Three different atoms in a one-dimensional trap

Atoms A, B and C of masses 3, 1 and 4 move on a continuous line, each in a harmonic trap with ħ = ω = 1. Pairs repel by gδ(x − x′), with g(AB) = 1, g(AC) = 2 and g(BC) = 10. E is the third level of even parity of the internal motion, without the centre of mass's ½.

Bounds are rounded outwards (lower ones down, upper ones up). Gaps come from the printed numbers.

In mass-scaled coordinates this is a plane oscillator, where a pair of reduced mass μ makes a δ line of strength γ = g√μ: 1√(3/4) = 0.86603 for AB, 2√(12/7) = 2.6186 for AC and 10√(4/5) = 8.9443 for BC. Each ordering fills a wedge of angle φ, with cos²φ = (3/4) × (12/7)/3² = 1/7 (67.792°) for BAC, cos²φ = (3/4) × (4/5)/1² = 3/5 (39.232°) for ABC and cos²φ = (12/7) × (4/5)/4² = 3/35 (72.976°) for ACB. Free levels are 1, 3, 3, 3, 5, 5, 5, 5, …, and hard cores on all three pairs give 3 + 180°/72.976° in ACB, so 3 ≤ E ≤ 5.467.

In the free states with (2, 0), (1, 1) and (0, 2) quanta along and across AB, √π V = 0.86603 × [[1, 0, 0], [0, 0, 0], [0, 0, 1/2]] + 2.6186 × [[19/49, −0.1414, 9/49], [−0.1414, 18/49, 0.3888], [9/49, 0.3888, 73/98]] + 8.9443 × [[11/25, −0.2771, 9/25], [−0.2771, 18/25, −0.0693], [9/25, −0.0693, 17/50]] ≈ [[5.817, −2.849, 3.701], [−2.849, 7.402, 0.398], [3.701, 0.398, 5.425]], with eigenvalues 1.064, 7.008 and 10.571, so first order estimates 3 + 7.008/√π = 6.954, beyond even the hard-core value.

Weinstein weakens each line by letting it act on only n Hermite modes. With G their free resolvent, each negative eigenvalue of 1/γ + G(ε) is a level lifted above ε. Take ε = 3.39 and the mode exp(−x²/2), which leaves 2.89 for the motion across. On one line G = Γ(−1.195)/2Γ(−0.695) = −0.5877. Between lines √π G = Σⱼ C(2j, j) 4⁻ʲ cos²ʲφ/(2j + 1 − ε):
AB and AC: −1/2.39 − (1/14)/0.39 + (3/392)/1.61 + (5/5488)/3.61 + 0.000114/5.61 + …, so the whole series gives G = −0.3366
AB and BC: −1/2.39 − (3/10)/0.39 + (27/200)/1.61 + (27/400)/3.61 + (567/16000)/5.61 + …, so G = −0.6060
AC and BC: −1/2.39 − (3/70)/0.39 + (27/9800)/1.61 + 0.000197/3.61 + 1.48×10⁻⁵/5.61 + …, so G = −0.2971.
On AB, AC and BC, 1/γ + G = [[1.1547 − 0.5877, −0.3366, −0.6060], [−0.3366, 0.3819 − 0.5877, −0.2971], [−0.6060, −0.2971, 0.1118 − 0.5877]], with eigenvalues −0.977, −0.016 and 0.879. Of four free levels under 3.39, two can stay, so E ≥ 3.39. At 3.44, [[0.660, −0.320, −0.550], [−0.320, −0.113, −0.285], [−0.550, −0.285, −0.383]] lifts one of four, too few.

Rayleigh–Ritz with polynomials in each wedge's polar coordinates gives upper bounds. Gaps are relative to the shift from 3, about 1.37.
n | trial functions | lower | upper | gap | time
1 | hard cores | 3.39 | 5.47 | 152% | 0.14 s
2 | 19 | 4.22 | 4.54 | 23% | 0.14 s
4 | 61 | 4.36882 | 4.36940 | 0.042% | 0.16 s
8 | 127 | 4.369247 | 4.369325 | 0.0057% | 0.25 s
16 | 271 | 4.369304 | 4.369325 | 0.0015% | 0.50 s
32 | 433 | 4.3693187 | 4.3693248 | 0.00045% | 1.2 s
So 4.3693187 ≤ E ≤ 4.3693248. Eight modes give 4.111 without AB (whose trial ⟨V⟩ is 0.240), 3.948 without AC (whose trial ⟨V⟩ is 0.118) and 3.697 without BC (whose trial ⟨V⟩ is 0.125).

The same methods enclose the other low levels of this symmetry.
level | free | bounds (lower at n = 8) | all cores hard
lowest | 1 | [2.7275, 2.7289] | 1 + 180°/72.976° ≈ 3.467 in ACB
second | 3 | [3.298967, 3.298988] | 1 + 180°/67.792° ≈ 3.655 in BAC
fourth | 3 | [4.6191, 4.6235] | 1 + 180°/39.232° ≈ 5.588 in ABC
fifth | 5 | [5.278652, 5.278713] | 3 + 180°/67.792° ≈ 5.655 in BAC
sixth | 5 | [5.500205, 5.500233] | 1 + 360°/72.976° ≈ 5.933 in ACB

Scaling all couplings:
g(AB), g(AC), g(BC) | lower at n = 16 | upper
0.1, 0.2, 1 | 3.356053 | 3.356071
0.5, 1, 5 | 4.040316 | 4.040335
2, 4, 20 | 4.710958 | 4.710995
10, 20, 100 | 5.355476 | 5.355491